A particle in a polyiamond of 39 triangles

·· ·· ·· ·· ▲A ·· ▲B ·· ▲C ·· ▲D
·· ·· ▼E ▲F ▼G ▲H ▼I ▲J ▼K ▲L ▼M
▲N ▼O ▲P ▼Q ▲R ▼S ▲T ▼U ▲V ▼W ▲X
▼Y ▲Z ▼a ▲b ▼c ▲d ▼e ▲f ▼g ·· ··
·· ▼h ▲i ▼j ▲k ▼l ·· ▼m ·· ·· ··

These equilateral triangles of side 1 are joined along their common edges. Bound the lowest eigenvalue λ₁ of the continuum −∇² with hard walls. How much must be known about the higher levels?

Bounds are rounded outwards (lower ones down, upper ones up), and the tabulated levels μ are rounded down and Ritz values up. Gaps come from the printed bounds.

The area is 39√3/4, so Faber–Krahn gives λ₁ ≥ 1.075. Along the three lattice directions, chord lengths ℓ are at most (6, 5, 4) in R, S and T; (5, 5, 4) in H, c, d and e; (6, 4, 4) in Q. Each chord costs at least π²/ℓ², |∇ψ|² is 2/3 of the three squared derivatives' sum, and no triangle, listed or not, has a smaller Σ1/ℓ² than the first, so λ₁ ≥ (2π²/3)(1/36 + 1/25 + 1/16) ≥ 0.8571.

Crouzeix–Raviart functions are linear on each triangle and match only at edge midpoints. Their lowest level μ obeys μu = 16u − 4s, where s sums u over the other edges of an edge's two triangles. By Collatz–Wielandt, the largest s/u for any positive u on the 47 inner edges bounds μ from below:

edge | u | s | s/u ≤
AG | 31 | 50 + 63 = 113 | 3.646
BI | 34 | 66 + 59 = 125 | 3.677
CK | 23 | 50 + 33 = 83 | 3.609
DM | 6 | 19 | 3.167
EF | 30 | 50 + 61 = 111 | 3.700
FG | 50 | 31 + 30 + 61 + 63 = 185 | 3.700
FQ | 61 | 30 + 50 + 63 + 83 = 226 | 3.705
GH | 63 | 31 + 50 + 66 + 86 = 233 | 3.699
HI | 66 | 34 + 63 + 86 + 59 = 242 | 3.667
HS | 86 | 63 + 66 + 95 + 93 = 317 | 3.687
IJ | 59 | 34 + 66 + 50 + 68 = 218 | 3.695
JK | 50 | 23 + 59 + 68 + 33 = 183 | 3.660
JU | 68 | 59 + 50 + 82 + 61 = 252 | 3.706
KL | 33 | 23 + 50 + 19 + 30 = 122 | 3.697
LM | 19 | 6 + 33 + 30 = 69 | 3.632
LW | 30 | 33 + 19 + 40 + 19 = 111 | 3.700
NO | 12 | 9 + 35 = 44 | 3.667
NY | 9 | 12 + 20 = 32 | 3.556
OP | 35 | 12 + 63 + 54 = 129 | 3.686
PQ | 63 | 61 + 35 + 54 + 83 = 233 | 3.699
Pa | 54 | 35 + 63 + 42 + 59 = 199 | 3.686
QR | 83 | 61 + 63 + 95 + 88 = 307 | 3.699
RS | 95 | 86 + 83 + 88 + 93 = 350 | 3.685
Rc | 88 | 83 + 95 + 73 + 74 = 325 | 3.694
ST | 93 | 86 + 95 + 82 + 81 = 344 | 3.699
TU | 82 | 68 + 93 + 81 + 61 = 303 | 3.696
Te | 81 | 93 + 82 + 69 + 56 = 300 | 3.704
UV | 61 | 68 + 82 + 40 + 36 = 226 | 3.705
VW | 40 | 30 + 61 + 36 + 19 = 146 | 3.650
Vg | 36 | 61 + 40 + 32 = 133 | 3.695
WX | 19 | 30 + 40 = 70 | 3.685
YZ | 20 | 9 + 42 + 20 = 71 | 3.550
Za | 42 | 54 + 20 + 20 + 59 = 153 | 3.643
Zh | 20 | 20 + 42 + 12 = 74 | 3.700
ab | 59 | 54 + 42 + 73 + 49 = 218 | 3.695
bc | 73 | 88 + 59 + 49 + 74 = 270 | 3.699
bj | 49 | 59 + 73 + 24 + 25 = 181 | 3.694
cd | 74 | 88 + 73 + 69 + 44 = 274 | 3.703
de | 69 | 81 + 74 + 44 + 56 = 255 | 3.696
dl | 44 | 74 + 69 + 19 = 162 | 3.682
ef | 56 | 81 + 69 + 32 + 24 = 206 | 3.679
fg | 32 | 36 + 56 + 24 = 116 | 3.625
fm | 24 | 56 + 32 = 88 | 3.667
hi | 12 | 20 + 24 = 44 | 3.667
ij | 24 | 49 + 12 + 25 = 86 | 3.584
jk | 25 | 49 + 24 + 19 = 92 | 3.680
kl | 19 | 44 + 25 = 69 | 3.632

So μ ≥ 16 − 4×63/17 = 20/17, from JU. Liu's bound 1/λ₁ ≤ 1/μ + (0.1893h)² allows for what such functions miss on triangles of side h. With h = 1 it gives λ₁ ≥ 1.128. From above, take a continuous piecewise linear ψ with these values on the lattice with h = 1/2, where dots lie on the wall:

                     ·       ·       ·       ·
                   ·   ·   ·   ·   ·   ·   ·   ·
         ·   ·   ·   3   ·   3   ·   2   ·   0   ·
           ·   3   8  10  10   9   6   4   2   ·
     ·   ·   ·  10  15  16  15  12   8   4   ·
   ·   3   6  12  17  20  19  16  11   6   2   ·
 ·   3   7  12  17  20  19  16  12   6   ·   ·   ·
   ·   5  10  15  17  17  13   9   6   ·
     ·   5  10  12  12   9   ·   3   ·
       ·   4   6   7   5   ·   ·   ·
         ·   ·   ·   ·   ·       ·

With Σψ² = 6649 and Σψψ′ = 17959 over neighbouring pairs, λ₁ ≤ 32(19947 − 17959)/(19947 + 17959) ≤ 1.679. On finer meshes, the same two methods give:

h | edges | μ | lower | upper | gap/upper | time
1/2 | 211 | 1.406 | 1.388 | 1.668 | 17% | 10 ms
1/4 | 890 | 1.473 | 1.468 | 1.576 | 6.9% | 20 ms
1/8 | 3652 | 1.5008 | 1.499 | 1.543 | 2.9% | 70 ms
1/16 | 14792 | 1.51237 | 1.512 | 1.530 | 1.2% | 1.0 s (also bounding λ₂ to λ₅)

The finest mesh also proves λ₂ ≥ ρ = 2.77. For a normalized trial state u of energy Λ < ρ and a field σ with div σ = −Λu, let η² = ∫|σ − ∇u|². Lehmann–Goerisch gives 1/λ₁ ≤ 1/Λ + ρη²/(Λ²(ρ − Λ)).

degree | triangles | η² | lower | upper Λ | gap/upper | time
2 | 156 | 0.034 | 1.471 | 1.545 | 4.8% | 10 ms
4 | 156 | 0.0089 | 1.506 | 1.5264 | 1.3% | 30 ms
2 | 324, graded | 0.0044 | 1.5149 | 1.52471 | 0.64% | 20 ms
4 | 492, graded | 4.13×10⁻⁵ | 1.520833 | 1.5209251 | 0.0061% | 70 ms

Keep degree 4 without grading, whose lowest Ritz values are 1.527, 2.788, 4.384 and 4.890. With n states, ρ must bound level n + 1 and exceed the n-th of these.

n | source of ρ | ρ | λ₁ ≥ | gap/1.527
1 | two equal discs (Krahn–Szegő) | 2.15 | 1.496 | 2.0%
1 | h = 1/2 | 2.57 | 1.504 | 1.5%
1 | h = 1/4 | 2.70 | 1.506 | 1.4%
1 | h = 1/16 | 2.77 | 1.506 | 1.4%
2 | h = 1/16 | 4.35 | 1.512 | 0.98%
4 | h = 1/16 | 6.41 | 1.514 | 0.85%